Effective mass along ∇x from the ground state's density, in a hexagonal lattice with plane group p6mm

In the infinite continuum, H = −∇² + (∇²√ρ)/√ρ has ground state √ρ, where

ρ = 1 − 0.2 C₁ + 0.1 C₂ + 0.06 C₃
C₁ = cos(2x − y) + cos(x − 2y) + cos(x + y)
C₂ = cos 2x + cos 2y + cos(2x − 2y)
C₃ = cos(3x − 2y) + cos(3x − y) + cos(2x − 3y) + cos(2x + y) + cos(x − 3y) + cos(x + 2y)

The coordinates are the phases of the reciprocal basis vectors, in which ∇² = ∂x² + ∂x∂y + ∂y². For small k along ∇x the lowest band is φ|k|². Bound φ = m/m*, which is also a mean-field condensate's superfluid fraction at this density.

Bounds are rounded outwards (lower ones down, upper ones up). Percentages come from the printed numbers.

For periodic u, the state √ρ exp(iκ(x + u)) has energy κ²J, where J = ⟨ρ|∇(x + u)|²⟩ is a mean over the cell. The best u is exact to order κ², so φ = min J. Subdividing the cell proves 0.06 ≤ ρ ≤ 1.41, so φ ≥ 0.06. By Cauchy–Schwarz, any conserved current also gives a lower bound. A uniform one gives φ ≥ 1/⟨1/ρ⟩ ≥ 0.80. At fixed x, ρ averages to 1 + 0.1 cos 2x, so the best u(x) gives the harmonic mean of that, φ ≤ 0.995.

Any u has a residual r = ∇·ρ∇(x + u), and correcting it would lower J by exactly ⟨r (−∇·ρ∇)⁻¹ r⟩. Replacing ρ there by its extremes puts the minimum between J − R/0.06 and J − R/1.41, where R = ⟨r (−∇²)⁻¹ r⟩. These 25 waves are needed, with −∇²f = tf:

wave | t | mean square
f₁ = sin(2x − y) + sin(x + y) | 3 | 1
f₂ = sin 2x | 4 | 1/2
f₃ = sin 2y + sin(2x − 2y) | 4 | 1
f₄ = sin(3x − y) + sin(2x + y) | 7 | 1
f₅ = sin(3x − 2y) + sin(x + 2y) | 7 | 1
f₆ = sin(2x − 3y) − sin(x − 3y) | 7 | 1
f₇ = sin x | 1 | 1/2
f₈ = sin y + sin(x − y) | 1 | 1
f₉ = sin 3x | 9 | 1/2
f₁₀ = sin 3y + sin(3x − 3y) | 9 | 1
f₁₁ = sin(4x − 2y) + sin(2x + 2y) | 12 | 1
f₁₂ = sin(4x − y) + sin(3x + y) | 13 | 1
f₁₃ = sin(4x − 3y) + sin(x + 3y) | 13 | 1
f₁₄ = sin(3x − 4y) − sin(x − 4y) | 13 | 1
f₁₅ = sin 4x | 16 | 1/2
f₁₆ = sin 4y + sin(4x − 4y) | 16 | 1
f₁₇ = sin(5x − 2y) + sin(3x + 2y) | 19 | 1
f₁₈ = sin(5x − 3y) + sin(2x + 3y) | 19 | 1
f₁₉ = sin(3x − 5y) − sin(2x − 5y) | 19 | 1
f₂₀ = sin(5x − y) + sin(4x + y) | 21 | 1
f₂₁ = sin(5x − 4y) + sin(x + 4y) | 21 | 1
f₂₂ = sin(4x − 5y) − sin(x − 5y) | 21 | 1
f₂₃ = sin 5x | 25 | 1/2
f₂₄ = sin(6x − 3y) + sin(3x + 3y) | 27 | 1
f₂₅ = sin(6x − 2y) + sin(4x + 2y) | 28 | 1

∇x·∇C₁ = −1.5 f₁, ∇x·∇C₂ = −2 f₂ − f₃ and ∇x·∇C₃ = −2.5 f₄ − 2 f₅ − 0.5 f₆. So u = 0 has r = 0.3 f₁ − 0.2 f₂ − 0.1 f₃ − 0.15 f₄ − 0.12 f₅ − 0.03 f₆ and R = 0.3²×1/3 + 0.2²×(1/2)/4 + 0.1²×1/4 + 0.15²×1/7 + 0.12²×1/7 + 0.03²×1/7 ≈ 0.04290, giving 0.285 ≤ φ ≤ 0.970, which gains nothing from below. Next vary u in f₁, f₂, f₃ and f₄.

−∇·(C₁∇f₁) = (3/4) f₁ + (9/2) f₉ + (9/4) f₁₀ + 3 f₁₁
−∇·(C₂∇f₁) = (3/2) f₄ + (3/2) f₆ + 3 f₁₂ + 3 f₁₃
−∇·(C₃∇f₁) = (3/4) f₅ − (3/4) f₆ + (3/2) f₇ + (3/4) f₈ + (9/4) f₁₂ + (9/4) f₁₄ + 6 f₁₅ + 3 f₁₆ + (15/4) f₁₇ + (15/4) f₁₈
−∇·(C₁∇f₂) = 2 f₅ + (1/2) f₈ + (7/2) f₁₂
−∇·(C₂∇f₂) = f₃ + 3 f₁₁ + 4 f₁₅
−∇·(C₃∇f₂) = (1/2) f₈ + (3/2) f₁₀ + (5/2) f₁₃ + 4 f₁₇ + (9/2) f₂₀
−∇·(C₁∇f₃) = 2 f₄ − 2 f₆ + f₇ − (1/2) f₈ + (7/2) f₁₃ + (7/2) f₁₄
−∇·(C₂∇f₃) = 2 f₂ − f₃ + 3 f₁₁ + 4 f₁₆
−∇·(C₃∇f₃) = f₇ − (1/2) f₈ + 3 f₉ − (3/2) f₁₀ + (5/2) f₁₂ − (5/2) f₁₄ + 4 f₁₈ + 4 f₁₉ + (9/2) f₂₁ + (9/2) f₂₂
−∇·(C₁∇f₄) = 2 f₃ + (11/4) f₄ + (5/2) f₇ + (17/4) f₁₃ + 10 f₁₅ + (23/4) f₁₇
−∇·(C₂∇f₄) = (3/2) f₁ + f₈ + 3 f₁₀ + 4 f₁₂ + (11/2) f₁₈ + 6 f₂₀
−∇·(C₃∇f₄) = (7/4) f₅ + (7/4) f₆ + (1/4) f₈ + 3 f₁₁ + 4 f₁₆ + (21/4) f₂₀ + (21/4) f₂₁ + (25/2) f₂₃ + (27/4) f₂₄ + 7 f₂₅

With coefficients c₁, c₂, c₃ and c₄, J = 1 − 0.6 c₁ + 0.2 c₂ + 0.2 c₃ + 0.3 c₄ + 2.85 c₁² + 0.3 c₁c₄ + 2 c₂² + 0.2 c₂c₃ + 3.9 c₃² − 0.8 c₃c₄ + 6.45 c₄². Near its minimum, u = 0.11 f₁ − 0.05 f₂ − 0.03 f₃ − 0.03 f₄ has J ≈ 0.956 and
r = −0.009 f₁ + 0.006 f₂ + 0.01 f₃ + 0.015 f₄ − 0.1418 f₅ − 0.0264 f₆ − 0.0291 f₇ − 0.0029 f₈ + 0.1044 f₉ + 0.0603 f₁₀ + 0.0954 f₁₁ − 0.06635 f₁₂ − 0.072 f₁₃ − 0.04035 f₁₄ − 0.0796 f₁₅ − 0.0006 f₁₆ − 0.04725 f₁₇ − 0.00105 f₁₈ + 0.0072 f₁₉ + 0.04095 f₂₀ + 0.01755 f₂₁ + 0.0081 f₂₂ + 0.0225 f₂₃ + 0.01215 f₂₄ + 0.0126 f₂₅.
Then R ≈ 0.00656 (its largest parts being 44% from f₅, 12% from f₁₁ and 9.2% from f₉), so 0.84 ≤ φ ≤ 0.96. The best u has the symmetry of ∇x·∇ρ, and all such waves up to a cutoff give:

symmetrized waves in u | J ≤ | φ ≥ | φ ≤ | width/(1 − φ) | time
8 with t ≤ 7 | 0.953 | 0.897 | 0.951 | 101% | 1 ms
19 with t ≤ 19 | 0.949 | 0.931 | 0.948 | 32% | 2 ms
42 with t ≤ 43 | 0.9467 | 0.9442 | 0.9466 | 4.5% | 2 ms
94 with t ≤ 100 | 0.94636 | 0.94608 | 0.94635 | 0.50% | 2 ms
207 with t ≤ 223 | 0.946313 | 0.946298 | 0.946312 | 0.026% | 7 ms
435 with t ≤ 471 | 0.94630973 | 0.94630946 | 0.94630972 | 0.00048% | 20 ms

So 1.05673647 ≤ m*/m ≤ 1.05673677. Second order in ρ − 1 gives 1 − 0.04290, which is provably too high, by about 20% of 1 − φ.

Changing the modulation gives:

ρ | second order | certified φ
1 − 0.1 C₁ + 0.05 C₂ + 0.03 C₃ | 0.9893 | [0.9885, 0.9886]
1 + 0.1 C₁ − 0.05 C₂ − 0.03 C₃ | 0.9893 | [0.9895, 0.9896]
1 + 0.1 C₂ + 0.06 C₃ | 0.9871 | [0.9870, 0.9871]
1 − 0.2 C₁ + 0.06 C₃ | 0.9646 | [0.9594, 0.9595]
1 − 0.2 C₁ + 0.1 C₂ | 0.9625 | [0.9581, 0.9582]